Is there a complete gap above band 1 of a square lattice with plane group p4mm?

An atom in the infinite continuum has H = −∇² + V with

V = −25 (cos 3x cos 2y + cos 2x cos 3y).

Lengths are in units of a/2π and energies of (2πħ/a)²/2m, for a square of side a. Reciprocal vectors G = (h, j) have integer entries, and |G|² = h² + j². Bound Δ = min E₂(k) − max E₁(k), over the whole Brillouin zone of the primitive cell.

Bounds are rounded outwards (lower ones down, upper ones up), and squared distances are rounded up. Percentages and bounds on Δ come from the printed numbers, unless marked “before rounding” or “by slope”.

Term by term, V ≥ v = −(25×2) = −50. Treated as separate oscillators (uncertified), the wells give Δ ≈ 6.6.

well at (in units of π) | per primitive cell | V | curvatures κ | quanta √(2κ) | lowest level
(0, 0) | 1 | −50.0 | 325, 325 | 25.5, 25.5 | −24.5
(0.62, 1) | 4 | −40.9 | 256, 275 | 22.6, 23.5 | −17.9
(0.39, 0.39) | 4 | −33.2 | 120, 311 | 15.5, 24.9 | −13.0
(0, 0.74) | 4 | −17.7 | 66.1, 164 | 11.5, 18.1 | −2.9

Symmetry and time reversal leave 1/8 of the zone, a triangle with corners Γ = (0, 0), X = (1/2, 0) and M = (1/2, 1/2), where |k|² ≤ 1/2. Plane waves up to a cutoff give upper bounds. On the rest H(k) ≥ d(G) = (|G| − |k|max)² − 50. If every d exceeds −19.2, subtracting Σ V|G⟩⟨G|V/(d + 19.2) over them (Schur) gives a lower matrix, whose levels below −19.2 are lower bounds at every k. Where a coarse search puts the edges, the two matrices give:

G² up to | waves | least d | E₁ at M | E₂ at (3/10, 3/10)
2 | 9 | (√4 − 0.707)² − 50 ≈ −48.3 | ≤ 0.51, no lower bound | ≤ 0.59, no lower bound
5 | 21 | (√8 − 0.707)² − 50 ≈ −45.5 | ≤ −8.30, no lower bound | ≤ −7.58, no lower bound
13 | 45 | (√16 − 0.707)² − 50 ≈ −39.2 | ≤ −15.46, no lower bound | ≤ −13.23, no lower bound
29 | 97 | (√32 − 0.707)² − 50 ≈ −25.5 | ≤ −22.85, no lower bound | ≤ −17.87, no lower bound
53 | 177 | (√58 − 0.707)² − 50 ≈ −2.3 | [−28.04, −25.59] | [−20.90, −19.30]
90 | 293 | (√97 − 0.707)² − 50 ≈ 33.6 | [−26.32, −26.18] | [−19.740, −19.691]

With 293 waves, the symmetry points and corners show that Δ ≤ −19.69 + 26.32 = 6.63:

k | levels for V = 0 | E₁ | E₂
Γ | 0, 1 (×4) | [−26.32, −26.19] | [−19.74, −19.69]
X | 1/4 (×2) | [−26.32, −26.19] | [−19.74, −19.69]
M | 1/2 (×4) | [−26.32, −26.18] | [−19.74, −19.69]

In between, use that H(k) − |k|² is affine in k. Cut the domain into six cells and freeze the lowest state of each centre. Its energy is at least E₁ and convex in k, so the corners prove E₁ ≤ −26.15:

corners | top Ritz value there
Γ, (1/4, 0), (1/4, 1/4) | −26.16, −26.18, −26.16
(1/4, 0), X, (1/4, 1/4) | −26.18, −26.15, −26.16
(1/4, 1/4), (3/8, 1/8), (1/2, 1/4) | −26.17, −26.18, −26.17
(1/4, 1/4), (1/2, 1/4), (3/8, 3/8) | −26.17, −26.17, −26.18
(3/8, 1/8), X, (1/2, 1/4) | −26.18, −26.17, −26.17
(3/8, 3/8), (1/2, 1/4), M | −26.18, −26.17, −26.17

For E₂, cut the domain afresh, and in each cell add to the lower matrix a large multiple of the projector on the centre's lowest state. That has rank one, so the least eigenvalue μ is still at most E₂. For any point c, μ − |k − c|² is concave in k, so its least value at the corners bounds the whole cell. With rounded entries this gives E₂ ≥ −19.78:

corners | μ there | c | squared distance to c | least difference
Γ, (1/4, 0), (1/8, 1/8) | −19.74, −19.74, −19.74 | (0.12, 0) | 0.02, 0.02, 0.02 | −19.76
(1/8, 1/8), (1/4, 0), (1/4, 1/4) | −19.74, −19.74, −19.74 | (0.25, 0.12) | 0.02, 0.02, 0.02 | −19.76
(1/4, 0), X, (1/4, 1/4) | −19.74, −19.74, −19.74 | (0.38, 0.12) | 0.04, 0.03, 0.04 | −19.78
(1/4, 1/4), X, (1/2, 1/4) | −19.74, −19.74, −19.74 | (0.38, 0.12) | 0.04, 0.03, 0.04 | −19.78
(1/4, 1/4), (1/2, 1/4), (3/8, 3/8) | −19.74, −19.74, −19.74 | (0.38, 0.25) | 0.02, 0.02, 0.02 | −19.76
(3/8, 3/8), (1/2, 1/4), M | −19.74, −19.74, −19.74 | (0.5, 0.38) | 0.02, 0.02, 0.02 | −19.76

Conversely, E₁ ≥ −26.32 at Γ and E₂ ≤ −19.691 at (3/10, 3/10), so Δ ≤ 6.629. The slack is the distance to that, as a share of its size. Now bisect the worst cell repeatedly, each half keeping its parent's bound if that is better. Here the corner values and distances aren't rounded. For comparison, the last column uses only that √(E + 50) has slope at most 1 in k, with at least as many cells.

cells | max E₁ ≤ | min E₂ ≥ | Δ ≥ | slack | time | Δ ≥, by slope
1 + 1 | −26.05 | −19.87 | 6.18 | 6.8% | 76 ms | −1.29
6 + 6 | −26.15 | −19.78 | 6.37 | 3.9% | 0.6 s | 2.58

So 6.37 ≤ Δ ≤ 6.629, and the gap is complete. Before rounding, the cutoff's uncertainty in the two levels behind the upper bound makes up 70% of this interval. The cells that could still hold the edges are too spread out to locate them. The oscillator estimate is about 1.0 times the gap.

The same proof at other depths gives:

V scaled by | max E₁ | min E₂ | Δ
0.25 | [−1.88, −1.87] | [−1.52, −1.51] | [0.35, 0.37]
0.5 | [−8.81, −8.79] | [−6.43, −6.41] | [2.36, 2.40]
0.75 | [−17.22, −17.16] | [−12.73, −12.70] | [4.43, 4.52]
1 | [−26.32, −26.15] | [−19.78, −19.691] | [6.37, 6.629]